The order of the low levels of HeH₃³⁺ (cis chain, R = 1.5 bohr)

Two electrons move in the continuum around fixed nuclei: H(1), He, H(2) and H(3) form a chain with bonds R, bond angles of 120° and a dihedral angle of 0°, where R = 1.5. In atomic units Ĥ = h₁ + h₂ + 1/r₁₂, with h = −∇²/2 − 1/r_H(1) − 2/r_He − 1/r_H(2) − 1/r_H(3). Energies omit the nuclear repulsion, 1/1.5 + 2·2/1.5 + 1/2.598 + 2/2.598 + 1/3 ≈ 4.821. The point group is Cs, with H(1) at (1.56, 0, 0), He at (0.26, 0.75, 0), H(2) at (−1.04, 0, 0) and H(3) at (−1.04, −1.50, 0). Levels are numbered 1¹A′, 2¹A′, … in each sector. How much of their order can be proved?

Bounds are rounded outwards (lower ones down, upper ones up). Gaps come from the printed numbers.

The states of h below −0.751 are counted by the eigenvalues above 1 of its Birman–Schwinger kernel. Expanding that in 1540 Sturmians, with a bound on the rest, shows that eigenvalue number 22 is at most 0.98, so there are only 21: 15×a′ + 6×a″. Gaussian orbitals |i⟩ approximate those, and 2×a″ + 4×a′ more allow for correlation. Bounds on their residuals prove h ≥ Σ eᵢ|i⟩⟨i| − 0.751(1 − P), where P projects on all 27. These are the main ones used below, with their radius about the centre of charge, their mean inverse distance from each kind of centre (which shows where they sit) and their e:

orbital | √⟨r²⟩ | ⟨1/r_H(1)⟩ | ⟨1/r_He⟩ | ⟨1/r_H(2)⟩ | ⟨1/r_H(3)⟩ | e
1a′ | 1.09 | 0.69 | 1.95 | 0.73 | 0.41 | −3.773
2a′ | 1.58 | 0.47 | 0.71 | 1.15 | 0.84 | −2.536
3a′ | 1.76 | 1.07 | 0.76 | 0.51 | 0.45 | −2.210
1a″ | 1.87 | 0.50 | 0.67 | 0.56 | 0.41 | −1.824
4a′ | 2.2 | 0.53 | 0.62 | 0.71 | 0.74 | −1.669
5a′ | 2.3 | 0.48 | 0.62 | 0.52 | 0.55 | −1.611

Without repulsion a configuration has its bare energy, the sum of its e. A state with an electron outside P is only known to lie above −3.773 − 0.751 = −4.524, a ceiling on every bound from these orbitals. Bazley's projection restores part of the repulsion: by Cauchy–Schwarz, 1/r₁₂ is at least the operator that is (Q r₁₂ Q)⁻¹ on a set Q of configurations and 0 elsewhere, so that replacement lowers every level. Here Q holds all 729 products, and the true Ĥ in the same space gives upper bounds (26 s). Each gap is relative to the level's distance below the one-electron ion at −3.762.

level | leading configuration (uncertified) | its bare energy | lower | upper | gap
1¹A′ | (1a′)² 92% | −3.773 − 3.773 = −7.546 | −6.542 | −6.447 | 3.5%
1³A′ | 1a′ 2a′ 97% | −3.773 − 2.536 = −6.309 | −5.793 | −5.764 | 1.4%
2¹A′ | 1a′ 2a′ 88% | −3.773 − 2.536 = −6.309 | −5.673 | −5.611 | 3.4%
2³A′ | 1a′ 3a′ 97% | −3.773 − 2.210 = −5.983 | −5.443 | −5.405 | 2.3%
3¹A′ | 1a′ 3a′ 89% | −3.773 − 2.210 = −5.983 | −5.339 | −5.260 | 5.3%
1³A″ | 1a′ 1a″ 95% | −3.773 − 1.824 = −5.597 | −5.067 | −5.043 | 1.9%
1¹A″ | 1a′ 1a″ 89% | −3.773 − 1.824 = −5.597 | −5.010 | −4.971 | 3.2%
3³A′ | 1a′ 4a′ 95% | −3.773 − 1.669 = −5.442 | −4.990 | −4.954 | 3.0%
4¹A′ | 1a′ 4a′ 81% | −3.773 − 1.669 = −5.442 | −4.933 | −4.866 | 6.1%
4³A′ | 1a′ 5a′ 93% | −3.773 − 1.611 = −5.384 | −4.901 | −4.873 | 2.5%
5¹A′ | 1a′ 5a′ 86% | −3.773 − 1.611 = −5.384 | −4.846 | −4.796 | 4.8%

The same calculation puts every other level at −4.733 or above, so exactly 6·1 + 5·3 = 21 states lie lower, counting each level's spin and spatial degeneracy. The proved order is 1¹A′ < 1³A′ < 2¹A′ < 2³A′ < 3¹A′ < 1³A″ < {1¹A″, 3³A′} < {4¹A′, 4³A′} < 5¹A′, with overlapping enclosures in braces.

Separate Temple–Lehmann bounds with correlated Gaussians narrow 1¹A′ to [−6.457532, −6.457382], 1³A′ to [−5.767436, −5.766813], 2¹A′ to [−5.6210, −5.6199], 3¹A′ to [−5.2778, −5.2753] and 1³A″ to [−5.046488, −5.045599].

Where one configuration makes up at least half of both a triplet and a singlet of the same symmetry, the best of these enclosures test Hund's rule. The means are those of the pure configuration in each spin:

configuration | levels | ⟨r₁₂⟩ | ⟨1/r₁₂⟩ | singlet − triplet | lower level
1a′ 2a′ | 1³A′, 2¹A′ | 2.07, 1.81 | 0.554, 0.747 | [0.145813, 0.147536] | triplet
1a′ 3a′ | 2³A′, 3¹A′ | 1.98, 1.74 | 0.586, 0.776 | [0.1272, 0.1677] | triplet
1a′ 1a″ | 1³A″, 1¹A″ | 2.02, 1.83 | 0.580, 0.706 | [0.035599, 0.075488] | triplet
1a′ 4a′ | 3³A′, 4¹A′ | 2.40, 2.35 | 0.488, 0.584 | [0.021, 0.124] | triplet
1a′ 5a′ | 4³A′, 5¹A′ | 2.30, 2.18 | 0.528, 0.643 | [0.027, 0.105] | triplet